A two-dimensional donor with Rashba coupling, in a Zeeman field

In effective atomic units, H = ½p² + 3(σ_xp_y − σ_yp_x) − 0.25σ_z − 1/r, with Pauli matrices σ. Enclose E, the lowest level with J_z = L_z + σ_z/2 = −1/2, in the 2D continuum.

Bounds, including intermediate ones, are rounded outwards (lower ones down, upper ones up), and each ε up to which W ≥ 0 is proved is rounded down. Gaps and percentages come from the printed numbers.

Without the attraction, H₀ has the lowest band ½p² − √((3p_y)² + (3p_x)² + 0.25²). At its minimum the spin makes an angle with the field whose cosine is 1/36, and the energy is E₀ = −3²/2 − 0.25²/18 ≈ −4.50347.

Absorbing the coupling into a matrix gauge field costs at most (9 + 9)/2, so the diamagnetic inequality gives E ≥ −2 − 9 − 0.25 = −11.25. Giving 0.195p² to the attraction puts its lowest level in this sector, n = 1/2, at −2/0.39. Then the band of H₀ − 0.195p² starts at −3²/1.22 − 0.61·0.25²/18 ≥ −7.380. Together, E ≥ −12.509. From above, the trial function e^(−λr) with n, m, spin = 1/2, 0, ↓ has ⟨H⟩ = 0.5λ² − 2λ + 0.25, and λ = 2 gives E ≤ −1.75.

To prove E ≥ ε, show that H − ε has no negative eigenvalue. For a share t of the kinetic energy, write H − ε = [t(p² + λ²)/2 − 1/r] + W. The bracket is diagonal in the Sturmians, which are Coulomb functions with the common exponent λ and ⟨1/r⟩ = 1. Its entries are tλn − 1, with n = radial nodes + |m| + ½, so only the first few are negative. If W ≥ 0, then W ≥ WP(PWP)⁻¹PW for any projector P (Aronszajn), and with P on a few Sturmians that leaves a finite matrix. For one function φ, with w = ⟨s, Wφ⟩ on each Sturmian s, the determinant changes sign, so that one negative eigenvalue is lifted, if ⟨φ, Wφ⟩ + Σw²/(tλn − 1) < 0. Sturmians left out of a table have w = 0.

Take t = 0.283, λ = 4.5 and ε = −9.2. Then the band of H₀ − 0.1415p² starts at −3²/1.434 − 0.717·0.25²/18 ≥ −6.27865. That is at least ε + tλ²/2 = −6.334625, so W ≥ 0. For the single Sturmian φ with n, m, spin = 1/2, 0, ↓,
  Wφ = [1.61325/r − 0.925 + 3(σ_xp_y − σ_yp_x) − 0.25σ_z]φ.
The table has each operator's element between s and φ at λ = 1. By scaling, w is their sum with the weights −0.925/4.5 ≈ −0.20556, 3 and −0.25/4.5 ≈ −0.055556, plus 1.61325 for s = φ.
s (n, m, spin) | overlap | σ_xp_y − σ_yp_x | σ_z | w | tλn − 1 | w²/(tλn − 1)
1/2, 0, ↓ | 1/2 | 0 | −1/2 | 1.538 | −0.36325 | −6.512
3/2, 0, ↓ | −1/2 | 0 | 1/2 | 0.07500 | 0.91025 | 0.0062
3/2, −1, ↑ | 0 | −√2/2 | 0 | −2.121 | 0.91025 | 4.942
The last column and ⟨φ, Wφ⟩ = 1.538 add up to −0.026 < 0. That lifts the bracket's only negative entry, so E ≥ −9.2.

A mixture φ = Σ c·s does better, at t = 0.26, λ = 4 and ε = −8.3. Then the band of H₀ − 0.13p² starts at −3²/1.48 − 0.74·0.25²/18 ≥ −6.08366. That covers ε + tλ²/2 = −6.22. With ⟨X⟩ for ⟨s, Xφ⟩ at λ = 4,
  w = ⟨s, Wφ⟩ = 2.96·n·c + 0.3⟨1⟩ + 3⟨σ_xp_y − σ_yp_x⟩ − 0.25⟨σ_z⟩.
s (n, m, spin) | c | ⟨1⟩ | ⟨σ_xp_y − σ_yp_x⟩ | ⟨σ_z⟩ | w | tλn − 1 | w²/(tλn − 1)
1/2, 0, ↓ | 15 | 1.8750 | −4.2426 | −1.8750 | 10.503 | −0.48 | −229.82
3/2, 0, ↓ | 0 | −1.6250 | 0 | 1.6250 | −0.89375 | 0.56 | 1.4264
3/2, −1, ↑ | 6 | 2.25000 | −11.3137 | 2.25000 | −7.1886 | 0.56 | 92.279
5/2, 0, ↓ | −1 | −0.62500 | 4.2426 | 0.62500 | 4.9841 | 1.6 | 15.526
5/2, −1, ↑ | 0 | −1.29904 | 0 | −1.29904 | −0.064952 | 1.6 | 0.00264
7/2, 0, ↓ | 0 | 0.37500 | 0 | −0.37500 | 0.20625 | 2.64 | 0.0161
7/2, −1, ↑ | 0 | 0 | 1.73205 | 0 | 5.1962 | 2.64 | 10.227
Here Σ cw = 109.4 and the last column sums to −110.3. Their total is negative, so E ≥ −8.3.

Now P takes all Sturmians with n ≤ N. The upper bound is Rayleigh–Ritz's in the same shells, with its own λ, and both are checked in interval arithmetic.
N | functions | λ | t | lower | upper | gap/binding | seconds, given λ
1/2 | 1 | 4.5 | 0.283 | −9.2 | −1.7 | 2.1 | 0.01
3/2 | 3 | 4 | 0.277 | −8.46 | −7.42 | 0.29 | 0.01
5/2 | 5 | 4 | 0.26 | −8.226 | −7.94 | 0.079 | 0.009
9/2 | 9 | 4 | 0.258 | −8.1426 | −8.1283 | 0.0039 | 0.01
13/2 | 13 | 4 | 0.258 | −8.13825 | −8.13754 | 2.0e-4 | 0.01
19/2 | 19 | 4 | 0.258 | −8.1380267 | −8.1380199 | 1.9e-6 | 0.01
27/2 | 27 | 4 | 0.25 | −8.138024448 | −8.138024432 | 4.4e-9 | 0.009
With E₀ = −1297/288, the binding energy obeys 3.634552209 ≤ E₀ − E ≤ 3.634552226, and relative gaps use its lower end. The earlier lower bounds fall short of the best upper one by 86% (diamagnetic inequality), 120% (shared kinetic energy), 29% (one-function projection) and 4.5% (mixture).

Perturbation theory from −2 adds 0.25 at first order, and −9 (|m| = 1) at second order. Its total, −10.75, is below the best lower bound by 72% of the binding energy.

At N = 13/2 and λ = 4, a small t leaves more Sturmians with tλn < 1, and a large t makes W ≥ 0 fail sooner:
t | 1/(tλ) | W ≥ 0 is proved up to ε = | lower
0.03 | 8.33 | −4.883 | none found
0.06 | 4.17 | −5.271 | −8.1464
0.1 | 2.50 | −5.804 | −8.1409
0.258 | 0.969 | −8.132 | −8.13825
0.51 | 0.490 | −13.266 | −13.27

The best Ritz function's moments (uncertified), with the first trial's in brackets, are ⟨1/r⟩ ≈ 5.43 (4.00), ⟨r⟩ ≈ 0.342 (0.500), ⟨σ_xp_y − σ_yp_x⟩ ≈ −3.65 (0) and ⟨σ_z⟩ ≈ −0.184 (−1.00). The weights of abs(m) = 0 and 1 are 0.59205 and 0.40795.

Other levels, bounded the same way:
sector | level | lower | upper | level − E ≥ | ≤
J_z = 1/2 | 1 | −8.2425 | −8.2424 | −0.1045 | −0.1043
J_z = 3/2 | 1 | −5.7742 | −5.7741 | 2.3638 | 2.3640
J_z = −3/2 | 1 | −5.7572 | −5.7571 | 2.3808 | 2.3810

The sector's lowest level of H + gσ_z is concave in g, and its slope is the mean ⟨σ_z⟩. So the chords between lower bounds at ±g and E ≤ −8.138024432 enclose that mean.
g | lower at g | lower at −g | mean ≥ | ≤
0.07 | −8.151156826 | −8.125383000 | −0.1877 | −0.1805
0.007 | −8.139315621 | −8.136738185 | −0.18446 | −0.18374
0.0008 | −8.138171762 | −8.137877198 | −0.18417 | −0.18404